The transverse-field Ising model on a 10-site fragment of the face-centred cubic lattice, at Γ = 1

With Pauli matrices on 10 sites, H = C − Γ Σ Xᵢ and C = Σ J ZᵢZⱼ over 18 bonds:
J = 1 on 1–3, 1–7, 1–8, 2–4, 2–7, 2–9, 3–5, 3–8, 4–6, 4–9, 5–8, 5–10, 6–9, 6–10, 7–8, 7–9, 8–10, 9–10
Bound the lowest energy E₀.

Bounds are rounded outwards (lower ones down, upper ones up), and the values g(b) are rounded down before they are summed. Errors come from the printed bounds.

C is least, −10, in 2 configurations, such as {1,2,5,6,8,9} down, which frustrates 1–8, 2–9, 5–8, 6–9. So −10 − 10×1 = −20 ≤ E₀ ≤ −10. Give each site half of its bonds' energy, of size at most ½Σ|J|. Xᵢ anticommutes with that, so E₀ ≥ −6×√(1² + 1.5²) − 2×√(1² + 2²) − 2×√(1² + 2.5²) ≥ −20.674. That ignores frustration. Sharing out only 0.35C, and bounding the rest by C's minimum, E₀ ≥ −0.65×10 − 6×√(1² + 0.525²) − 2×√(1² + 0.7²) − 2×√(1² + 0.875²) ≥ −18.376.

No off-diagonal element is positive, so E₀ ≥ min Hψ/ψ over configurations, for any ψ > 0 (Barta). Take ψ = r^(C/2) with r = 0.722. If flipping site i raises C by 2bᵢ, then Hψ/ψ = Σ g(bᵢ) with g(b) = −b/2 − 0.722ᵇ, which is at least −2.697 at b = 5, −2.272 at 4, −1.877 at 3, −1.522 at 2, −1.222 at 1, −1 at 0, −0.886 at −1, −0.919 at −2, −1.157 at −3, −1.681 at −4, −2.597 at −5. The worst configuration at each value of C:
C | configurations | down spins of the worst | Hψ/ψ
−10 | 2 | {1,2,5,6,8,9} | 2g(4) + 2g(3) + 6g(1) ≥ −15.63
−8 | 16 | {1,2,5,8,9} | g(4) + 2g(3) + g(2) + 5g(1) + g(−1) ≥ −14.544
−6 | 80 | {1,5,8,9} | g(5) + g(3) + 2g(2) + 3g(1) + 3g(−1) ≥ −13.942
−4 | 172 | {1,2,3,5,6,8,9} | 2g(4) + g(3) + 3g(1) + 3g(−1) + g(−3) ≥ −13.902
−2 | 196 | {3,4,7} | g(4) + 2g(3) + 2g(1) + 4g(−1) + g(−4) ≥ −13.695
0 | 176 | {1,2,5} | 3g(3) + g(1) + g(0) + 2g(−1) + g(−2) + 2g(−3) ≥ −12.858
2 | 154 | {3,5,7} | g(4) + 4g(1) + g(−1) + g(−2) + 3g(−3) ≥ −12.436
4 | 104 | {1,5,8} | g(3) + 3g(1) + 2g(0) + 3g(−3) + g(−5) ≥ −13.611
6 | 58 | {1,5} | 2g(3) + g(1) + g(−1) + 2g(−2) + 3g(−3) + g(−5) ≥ −13.768
8 | 32 | {8} | g(5) + 3g(−1) + 2g(−2) + 3g(−3) + g(−5) ≥ −13.261
10 | 20 | {1,3} | 2g(1) + 2g(−1) + g(−2) + 3g(−3) + g(−4) + g(−5) ≥ −12.884
12 | 12 | {3} | g(3) + 2g(−1) + 4g(−3) + 2g(−4) + g(−5) ≥ −14.236
18 | 2 | {} | 6g(−3) + 2g(−4) + 2g(−5) ≥ −15.498
So Barta's bound is E₀ ≥ −15.63.

The eigenvector certifies −13.34963 ≤ E₀ ≤ −13.34962. It has mean X ≈ 0.67, and weight ≈ 0.24 on the 2 minima of C. Optimized Barta and Rayleigh bounds, with sizes counted after symmetry, and errors from that upper end relative to the 3.34962 that it gains below −10:
  log ψ ∝ C (1 parameter): −15.620 (68%) and −12.965 (11%)
  a weight per bond (5 parameters): −14.501 (34%) and −13.113 (7.1%)
  + ZᵢZⱼ at distance 2 (12 parameters): −13.714 (11%) and −13.311 (1.2%)
  + all ZᵢZⱼ (16 parameters): −13.659 (9.2%) and −13.328 (0.65%)
  + any function of each bᵢ (23 parameters, 0.1 s): −13.486 (4.1%) and −13.338 (0.35%)
Minimizing ⟨H⟩ subject only to ⟨O†O⟩ ≥ 0 needs no enumeration. It gives −13.863 (15%; 52 moments) with O spanned by 1 and single Paulis, −13.863 (15%; 118 moments) with bond ZZ too and −13.394 (1.3%; 797 moments, 0.5 s) with all bond strings.

The two simple lower bounds at other fields, each retuned, with wC shared out among the sites and the rest bounded by C's minimum:
Γ | w | anticommutation ≥ | r | Barta ≥ | E₀ ≤
0.25 | 0.1 | −12.10 | 0.53 | −10.91 | −10.22
3 | 1 | −35.15 | 0.8654 | −32.84 | −31.26
10 | 1 | −101.69 | 0.953 | −101.02 | −100.42